Casimir inequalities for the spin-(½, 3/2, 1) Heisenberg comb with two-spin teeth

Each cell n ∈ ℤ has spins aₙ, bₙ and cₙ of lengths ½, 3/2 and 1 (ħ = 1), and

H = Σₙ [aₙ·aₙ₊₁ + aₙ·bₙ − 2 bₙ·cₙ].

Bound the ground-state energy per cell, e, in exact rationals by adding angular momenta.

Bounds and percentage ranges are rounded outwards (lower ends down, upper ends up), but a fraction's decimal after ≈ is rounded to the nearest. The gap and percentages come from the printed bounds.

Averaged over n, let x = ⟨aₙ·aₙ₊₁⟩, y = ⟨aₙ·bₙ⟩ and z = ⟨bₙ·cₙ⟩, so that e = x + y − 2z. A block here is two groups of spins, with one coupling inside each and one between them. The pairs in a group of total length A add up to [A(A + 1) − Σs(s + 1)]/2, and groups of lengths A ≥ B have a scalar product in [−B(A + 1), AB]. A block's lowest level is a linear inequality on the means, and a linear program combines these.

Single bonds give x ≥ −3/4, y ≥ −5/4 and z ≤ 3/2, so e ≥ −3/4 − 5/4 − 3 = −5.

Blocks of three spins:
- a₁·(b₁ + a₂) ≥ −½×(2 + 1), so x + y ≥ −3/2 (the last optimum had −2).
Then e = (x + y) − 2z ≥ −3/2 − 3 = −9/2 = −4.5. An optimal point is x = −1/2, y = −1, z = 3/2. Such blocks of four, five or six gain nothing in x, y and z alone.

All two-group blocks of up to six among seven consecutive spins (ordered a₁, b₁, c₁, a₂, …), with 15 unknowns, stay at −9/2.

From above, take products of blocks in which two groups at full length are coupled to their least total spin. The projection theorem gives the moments, and a bond between blocks has their product. Periods of 1, 2 and 3 cells were searched.
- Single spins, repeated every two cells: point a₁, b₂, c₂ up and b₁, c₁, a₂ down. Then x = −1/4, y = −3/4 and z = 3/2, so e ≤ −4.
- Pairs: nothing lower was found.
- Up to five spins, repeated every two cells: couple b₁ + c₁ (spin 5/2) with a₁ to total spin 2, pointing up, so that ⟨a₁·b₁⟩ = −21/20, ⟨a₁·c₁⟩ = −7/10, ⟨bᶻ₁⟩ = 7/5, ⟨cᶻ₁⟩ = 14/15 and ⟨aᶻ₁⟩ = −1/3; likewise b₂ + c₂ with a₂, pointing down. Then x = −1/9, y = −21/20 and z = 3/2, so e ≤ −749/180 ≈ −4.1611.

Numerically, locally translation-invariant density matrices on 8 spins certify e ≥ −4.318 (1 s for the best cluster tried), and a matrix-product state of bond dimension 32 certifies e ≤ −4.302 (2 s). The gap between the rational bounds −9/2 and −749/180 is 0.339, about 7.9% of |e| ≈ 4.302. By the numerical bounds, the rational lower bound's own error is 53 to 59% of that gap.

The matrix-product state has x = −0.262, y = −1.071 and z = 1.485 (uncertified). Its excess over −9/2 is the sum of each inequality's slack times its multiplier:

inequality | slack | multiplier | product
x + y ≥ −3/2 | 0.167 | 1 | 0.167
z ≤ 3/2 | 0.015 | 2 | 0.030

These products, from the rounded means, add up to 0.197.